Closing an energy window from both sides: 6 electrons in 6 orbitals of Co(CN)₂(CH₃)₂⁻ with its C4–N5 bond stretched to 1.85 Å

Co(CN)₂(CH₃)₂⁻, tetrahedral at the metal, with its C4–N5 bond stretched from 1.17 to 1.85 Å. Bond lengths in Å: Co–C6, Co–C10 2.01. We keep 6 electrons in 6 delocalized RHF/6-31G orbitals, named by their main parts, and freeze the other 66. Filled in the mean field: 1 = s(C4) + σ(C4–N5), 2 = s(C4) − σ(C4–N5), 3 = π(C4–N5). Empty: 4 = pz(C4), 5 = σ*(C4–N5), 6 = σ*(C6–Co–C10).

H = Σ h_pq E_pq + ½ Σ (pq|rs)(E_pq E_rs − δ_qr E_ps), where E_pq = a_p†a_q + b_p†b_q, and a and b annihilate up and down electrons. Our bounds are for this finite model, defined by these rounded integrals, with h_pq = h_qp, (pq|rs) = (qp|rs) = (rs|pq) and all others zero. Repulsion integrals under 12 were replaced by their mean field. All energies are in millihartree.
h11 = −2803, h22 = −2431, h33 = −2228, h44 = −2380, h55 = −2009, h66 = −1000, h12 = −37, h13 = 14, h15 = −191, h16 = −87, h25 = 261, h26 = −181, h35 = −48, h36 = −76, h56 = 338
(11|11) = 526, (11|22) = 454, (11|33) = 455, (11|44) = 521, (11|55) = 440, (11|66) = 266, (22|22) = 475, (22|33) = 397, (22|44) = 426, (22|55) = 472, (22|66) = 250, (33|33) = 430, (33|44) = 439, (33|55) = 397, (33|66) = 245, (44|44) = 563, (44|55) = 426, (44|66) = 261, (55|55) = 527, (55|66) = 231, (66|66) = 312
(12|12) = 112, (13|13) = 78, (14|14) = 95, (15|15) = 64, (16|16) = 12, (23|23) = 21, (24|24) = 16, (25|25) = 133, (26|26) = 22, (34|34) = 21, (35|35) = 22, (45|45) = 26, (56|56) = 42
(11|12) = 34, (11|15) = 54, (11|16) = 27, (11|25) = −87, (11|26) = 53, (11|35) = 17, (11|36) = 16, (11|56) = −62, (22|12) = −20, (22|16) = 26, (22|26) = 21, (22|36) = 14, (22|56) = −78, (33|12) = 12, (33|13) = −14, (33|15) = 45, (33|16) = 17, (33|25) = −54, (33|26) = 36, (33|36) = 16, (33|56) = −52, (44|12) = 31, (44|15) = 68, (44|16) = 24, (44|25) = −91, (44|26) = 53, (44|35) = 17, (44|36) = 16, (44|56) = −58, (55|12) = −73, (55|15) = 27, (55|16) = 18, (55|25) = 34, (55|36) = 19, (55|56) = −96, (66|12) = 45, (66|25) = −39, (66|26) = 13, (66|36) = −15, (66|56) = 26
(12|15) = −21, (12|16) = 17, (12|25) = −66, (12|26) = 24, (12|35) = 12, (12|56) = 32, (13|35) = 18, (14|24) = 13, (14|45) = 32, (15|25) = −54, (15|26) = 18, (23|25) = −14, (25|26) = −45, (25|35) = −19, (25|56) = −20, (36|56) = −12

We want a narrow window on the energy E of the lowest singlet. Is the lower bound or the trial state more at fault? The variational 2-RDM (two-electron reduced density matrix) lower bound, or bootstrap, is a semidefinite program. Its unknowns are the one- and two-body moments (expectation values), and it minimizes ⟨H⟩ under conditions that the true state meets. The moments that it finds, the minimizer, need not be those of any state. They can be taken real, and averaged over spin rotations and the changes of orbitals' signs that leave H unchanged. We start with the sum rules ⟨N⟩ = 6, ⟨E_pq N⟩ = 6⟨E_pq⟩ and ⟨S²⟩ = 0, and with ⟨O†O⟩ ≥ 0 for every O that removes two electrons (the P condition), adds two (Q) or moves one (G). At each step we try further conditions, going on to larger ones, up to a limit, if none gains much. We shortlist them by their results, and from that list keep the cheapest that gains at least two thirds as much as the best. We then try some larger trial states, and take the smallest that would gain more than that condition did. As if full CI were out of reach, we allow at most 148 coefficients.

For orbital 1, say, n1 = E11, m1 = 2 − n1, S1 is its spin, and z1, s1 and d1 project on zero, single and double occupation. A configuration lists the number of electrons in each orbital. The upper bound comes from a cheap configuration-interaction (CI) trial state, here CI in the configurations 222000, 202020, 022200 and 112020, at −8724.149. Its main configurations, with their weights rounded down, are 222000 96.7%, 202020 2.0%, 022200 0.79%, 112020 0.46%. We start from the minimizer's likeliest configuration, and add others, now and later, in order of their gains in perturbation theory. Numbers are computed in floating point unless they are called proved. Proved bounds are rounded outwards. Unproved energies and gains can be off by 1 in their last digit, as we round them so that they add up. Working uses the printed numbers, an expectation value given without working uses the unrounded moments, and a 0 may be a small number rounded.

Step 1. P, Q and G give −8737.719, which leaves a gap of 13.570. We show a few of the moments, rounded, in units of 10⁻⁵. We mostly pick ones that differ a lot from the trial state's, or that a test below depends on.
moment | meaning | trial state | minimizer
d5 | σ*(C4–N5) doubly occupied | 2487 | 2943
m3 | holes in π(C4–N5) | 0 | 1947
z1 | orbital 1 empty | 798 | 1152
m3n4 | holes in π(C4–N5) times electrons in pz(C4) | 0 | 3118
S1·S2 | spin correlation of orbital 1 and orbital 2 | −346 | −318
E51² | a pair from orbital 1 to σ*(C4–N5) | 0 | −9001
E52E62 | electrons from orbital 2 to σ*(C4–N5) and from orbital 2 to σ*(C6–Co–C10) | 0 | 9589
Against the trial state, the minimizer changes the terms of H that move no electrons by +13.86. Among the others, it saves most on moving two electrons from orbital 2 to σ*(C4–N5) and σ*(C6–Co–C10) (−8.63), then a pair from orbital 1 to σ*(C4–N5) (−5.76), then a pair from π(C4–N5) to pz(C4) (−3.13).
With K = n4 + n5 + n6 electrons excited, ⟨K(K − 1)⟩/⟨K⟩ would be 1 for double excitations alone. It is 1.00 in the trial state and 1.57 in the minimizer, whose excitations come in larger bunches.

Erdahl's T1 condition is ⟨O†O + OO†⟩ ≥ 0 for any sum O of products of three annihilators. The three-body terms cancel. T2 is like T1, but for products of a creator followed by two annihilators. The negative eigenvalues of the whole T1 matrix, over spin orbitals, add up to −5276 in those units, with most weight on products of the orbitals 145 (14%), 245 (9%), 236 (7%) and 125 (7%). Those of T2 add up to −28414, led by 1†15 (5%), 1†12 (4%), 5†25 (4%) and 4†25 (4%).

To find the numbered tests, we scan thousands of simple inequalities at the minimizer, and pick a few that it breaks, favouring short ones with a large estimated gain.

(1) An odd number of electrons in orbital 2 and σ*(C6–Co–C10) leaves a net spin. With Y = m2 − n6 − 1 and T = 2 S1 + S2 + 2 S5 + S6, Y + 2Tz is odd, so its square is at least 1, and averaging over rotations gives 3Y² + 4T² ≥ 3.
⟨Y²⟩ = ⟨1 − m2 + 3 n6 + 2 z2 + 2 d6 − 2 m2n6⟩ = 100000 − 5924 + 3(772) + 2(2506) + 2(69) − 2(1388) = 98766
⟨T²⟩ = ⟨3 s1 + ¾ s2 + 3 s5 + ¾ s6 + 4 S1·S2 + 8 S1·S5 + 4 S1·S6 + 4 S2·S5 + 2 S2·S6 + 4 S5·S6⟩ = 3(361) + ¾(913) + 3(423) + ¾(633) + 4(−318) + 8(−25) + 4(14) + 4(−11) + 2(−68) + 4(−340) = 555.5
⟨3Y² + 4T² − 3⟩ = 3(98766) + 4(555.5) − 300000 = −1480, which is impossible. The trial state gives 0.

(2) The spin of orbital 2 can couple to orbital 1 only while that holds one electron, and S1·S2 is −¾ in a singlet and ¼ in a triplet. So S1·S2 ≥ −¾ s1.
⟨¾ s1 + S1·S2⟩ = ¾(361) + (−318) ≈ −47, which is impossible. The trial state gives 0.

Braces limit O to some orbitals. Three sets in braces give the orbitals for each of O's three factors. Doublet or quartet limits O to that spin.
A condition's cost is its number of Lagrange multipliers: one for an equation or inequality, and r(r + 1)/2 for each spin block with r rows, which makes 2034 for P, Q and G. Its least eigenvalue is that of its matrix at the current minimizer, in the moments' units, with a row for each distinct product of operators. Its gain is the rise in the bound when we add it and solve again.
To search for good orbitals for a type of condition, we estimate the gains of many choices, solve with up to three of the most promising, and list the best. Other candidates may just take the orbitals of a numbered test. In all we solve with 10 conditions, and list 6.
condition | cost | least eigenvalue | gain
(1) alone | 1 | – | 0.058
(2) for every choice of orbitals | 30 | – | 0.034
T1 on {1,4,5} | 37 | −13 | 0.000
quartet T2 on {1,2,6}†{1,5}{2,5,6} | 120 | −270 | 0.949
T2 on {1,5}†{1,5}{2,5} | 126 | −236 | 0.629
doublet T2 on {1,2}†{1,2}{5,6} | 136 | −265 | 0.424
We keep quartet T2 on {1,2,6}†{1,5}{2,5,6}, and the gap falls to 12.621.

We can also lower the upper bound. The trial state has 4 coefficients, one for each spin-adapted configuration, and we try some with more.
trial state | coefficients | fall in energy
the same CI with 202011 and 022020 added | 6 | 6.245
the same CI with 202011, 022020, 112011, 220200, 211020, 220020, 112200 and 002220 added | 13 | 9.892
CI with a fixed number of electrons in each group of orbitals (2 in {1,4}, 2 in {2,5}, 2 in {3,6}) | 37 | −5.645
multireference CISD (up to two electrons moved from 222000, 202020 or 022200) | 112 | 10.939
We move to the same CI with 202011 and 022020 added, at −8730.394, and the gap falls to 6.376.

Step 2. The unit is now 10⁻⁴.
moment | meaning | trial state | minimizer
m3 | holes in π(C4–N5) | 0 | 198
m2n5 | holes in orbital 2 times electrons in σ*(C4–N5) | 950 | 1057
m3n4 | holes in π(C4–N5) times electrons in pz(C4) | 0 | 363
n4n5 | electrons in pz(C4) times electrons in σ*(C4–N5) | 0 | 342
E43² | a pair from π(C4–N5) to pz(C4) | 0 | −1534
⟨K(K − 1)⟩/⟨K⟩ is 1.75, against 1.00 in the trial state.

The negative eigenvalues of T1 add up to −507, led by 155 (10%), 125 (10%), 344 (10%) and 134 (7%). Those of T2 add up to −3255, led by 4†25 (4%), 5†25 (4%), 2†15 (4%) and 5†24 (3%).

(3) This tests the amplitude for moving an electron from orbital 1 to orbital 2 with the T2 operators u = E45a2, v = E45a1 and w = E54a2, writing (u,v) for ⟨u†v + vu†⟩.
(u,u) = ⟨n5 + ½ m2n4 − ½ m2n5 − ½ n4n5 − 2 S4·S5⟩ = 627 + ½(290) − ½(1057) − ½(342) − 2(4) = 64.5
(v,v) = ⟨n5 + ½ m1n4 − ½ m1n5 − ½ n4n5 − 2 S4·S5⟩ = 627 + ½(387) − ½(374) − ½(342) − 2(4) = 454.5
(w,w) = ⟨n4 − ½ m2n4 + ½ m2n5 − ½ n4n5 − 2 S4·S5⟩ = 339 − ½(290) + ½(1057) − ½(342) − 2(4) = 543.5
(u,v) = ⟨−½ E21n4 + ½ E21n5⟩ = −½(14) + ½(354) = 170
(u,w) = ⟨E54²⟩ = 120
(v,w) = 0
For O = 5u − 2v − w, (O,O) = 25(64.5) + 4(454.5) + 543.5 − 20(170) − 10(120) + 4(0) = −626, which is impossible. The trial state gives 867.

We can ask that a few orbitals have a positive reduced density matrix, with only the electron numbers and spins that the other orbitals can complete. Its higher moments are new unknowns, shared with any other condition on those orbitals. A density matrix has a row for each allowed state. Higher moments are chosen to make the least eigenvalue as large as possible, even where kept conditions share them.
We solve with 23 conditions, and list 9. From a long list like this one we also drop some at random, but never the best of all.
condition | cost | least eigenvalue | gain
(3) with any coefficients | 6 | −21 | 0.026
quartet T1 on {1,2,3,5,6} | 55 | −4.4 | 0.048
doublet T2 on {4}†{1,4}{3,4,5} | 66 | −12 | 0.014
T2 on {1,5}†{1,5}{2,5} | 126 | −7.5 | 0.076
T1 on {1,2,3,5} | 220 | −33 | 0.163
quartet T2 on {1,2,4,5} | 300 | −27 | 0.381
density matrices of {1,2,5}, {1,5,6} and {2,5,6} | 315 | −2.3 | 0.407
quartet T2 on {1,2,4,5}†{1,4,5}{2,4,5,6} | 666 | −33 | 0.620
T2 on {1,5,6}†{1,6}{1,2,5} | 681 | −14 | 0.262
We keep quartet T2 on {1,2,4,5}†{1,4,5}{2,4,5,6}, and the gap falls to 5.756.

trial state | coefficients | fall in energy
CI with no singly occupied orbital (DOCI) | 20 | −8.993
CISD (up to two electrons moved from 222000) | 55 | 3.882
multireference CISD (up to two electrons moved from 222000 or 202020) | 85 | 4.512
CISDT (up to three electrons moved from 222000) | 120 | 4.100
We move to CISD (up to two electrons moved from 222000), at −8734.276, and the gap falls to 1.874.

Step 3.
moment | meaning | trial state | minimizer
m3 | holes in π(C4–N5) | 88 | 175
m2n4 | holes in orbital 2 times electrons in pz(C4) | 13 | 165
n4n5 | electrons in pz(C4) times electrons in σ*(C4–N5) | 0 | 157
E41² | a pair from orbital 1 to pz(C4) | −1622 | −1722
E43² | a pair from π(C4–N5) to pz(C4) | −1152 | −1572
Against the trial state, the minimizer changes the terms of H that move no electrons by +3.74. Among the others, it saves most on moving a pair from orbital 1 to pz(C4) (−0.95), then a pair from π(C4–N5) to pz(C4) (−0.88), then a pair from orbital 2 to σ*(C4–N5) (−0.80).
⟨K(K − 1)⟩/⟨K⟩ is 1.41, against 1.00 in the trial state.

The negative eigenvalues of T1 add up to −230, led by 134 (9%), 256 (7%), 144 (7%) and 136 (7%). Those of T2 add up to −1218, led by 3†25 (5%), 5†25 (4%), 1†25 (4%) and 2†25 (4%).

T2′ extends T2 by letting each of its two squares add its own single annihilators, on any of the same orbitals, to O.
We solve with 19 conditions, and list 9.
condition | cost | least eigenvalue | gain
quartet T1 | 210 | −3.5 | 0.044
quartet T2 on {1,2,3,5} | 300 | −11 | 0.132
density matrices of {1,2,5}, {1,5,6} and {2,5,6} | 315 | −0.25 | 0.070
density matrix of {1,2,3,5} | 860 | −0.62 | 0.520
T1 on {1,2,3,5,6} | 875 | −11 | 0.325
T2′ on {1,2,3}†{1,3}{2,3,5} | 981 | −12 | 0.070
T2 on {1,3}†{1,2,3}{1,3,5,6} | 991 | −14 | 0.113
T2 on {1,2,3}†{1,2,3}{1,3,5,6} | 2208 | −16 | 0.250
T2′ on {1,2,3,5}†{1,2,5}{1,3,5} | 2380 | −12 | 0.237
We keep the density matrix of {1,2,3,5}, and the gap falls to 1.354.

trial state | coefficients | fall in energy
the same CI with 002220, 200220, 102210, 002211, 020220, 210210, 200211 and 110220 added | 63 | 0.808
multireference CISD (up to two electrons moved from 222000 or 202020) | 85 | 0.630
multireference CISD (up to two electrons moved from 222000, 202020 or 022200) | 112 | 0.812
CISDT (up to three electrons moved from 222000) | 120 | 0.218
We move to the same CI with 002220, 200220, 102210, 002211, 020220, 210210, 200211 and 110220 added, at −8735.084, and the gap falls to 0.546.

Step 4. The unit is now 10⁻⁵.
moment | meaning | trial state | minimizer
d4 | pz(C4) doubly occupied | 1339 | 1454
m3 | holes in π(C4–N5) | 1242 | 1524
m3n6 | holes in π(C4–N5) times electrons in σ*(C6–Co–C10) | 7 | 226
S3·S4 | spin correlation of π(C4–N5) and pz(C4) | 0 | −27
E43² | a pair from π(C4–N5) to pz(C4) | −14343 | −15373

The negative eigenvalues of T1 add up to −984, led by 245 (10%), 134 (10%), 145 (9%) and 236 (9%). Those of T2 add up to −3233, led by 4†36 (8%), 6†44 (4%), 4†16 (4%) and 1†25 (4%).

(4) W = S3·S4 − S4·S5 vanishes unless pz(C4) has an unpaired electron. If only orbital 3 has one too, W ≥ −¾, and if only 5 has, W ≥ −¼. If both have, W is 0 in the quartet and ±½√3 in the doublets. So, rounding down, W ≥ −⅞ s4.
⟨⅞ s4 + S3·S4 − S4·S5⟩ = ⅞(24) + (−27) − 8 = −14, which is impossible. The trial state gives 0.

We solve with 10 conditions, and list 7.
condition | cost | least eigenvalue | gain
(4) alone | 1 | – | 0.002
density matrix of {3,4,5} | 105 | −1.0 | 0.006
quartet T1 | 210 | −32 | 0.020
T2′ on {1,2,3}†{1,2}{5,6} | 673 | −20 | 0.010
T1 on {1,2,3,5,6} | 875 | −38 | 0.082
all of T1 | 2695 | −56 | 0.119
quartet T2 on {1,2,3,4,5}†{1,3,4,5,6}{2,3,4,5,6} | 2850 | −40 | 0.142
We keep all of T1, and the gap falls to 0.427.

trial state | coefficients | fall in energy
the same CI with 012210, 120210 and 210201 added | 66 | 0.040
the same CI with 012210, 120210, 210201, 011220, 102201, 002022, 002202 and 012201 added | 71 | 0.079
CI with at most two singly occupied orbitals | 110 | −0.810
multireference CISD (up to two electrons moved from 222000, 202020 or 022200) | 112 | 0.004
The condition gained more, so the trial state stays.

We stop here, at our limit of four steps.

These four additions cost 4341. Leaving out each addition in turn would lose 0.000, 0.025, 0.221 and 0.119. So quartet T2 on {1,2,6}†{1,5}{2,5,6} could now be dropped. For comparison, with the last trial state, P, Q and G would leave 1.225 with all of T1 at a cost of 2695, or 0.148 with all of T2′ at a cost of 30201.

For the conditions that we kept, the Lagrange multipliers write H as a constant plus terms with nonnegative expectation values (a sum-of-squares certificate, too long to print). Rounding them and the trial state, checking in exact arithmetic and rounding the result outwards proves −8735.511 ≤ E ≤ −8735.084.
Evaluating the certificate in the trial state shows where the remaining gap is, rounded so as to add up: 0.039 in P, 0.053 in Q, 0.135 in G, 0.002 in quartet T2 on {1,2,6}†{1,5}{2,5,6}, 0.066 in quartet T2 on {1,2,4,5}†{1,4,5}{2,4,5,6}, 0.038 in the density matrix of {1,2,3,5} and 0.094 in all of T1. Full CI, which is affordable here, gives −8735.207, so 0.123 of the gap is the trial state's own error.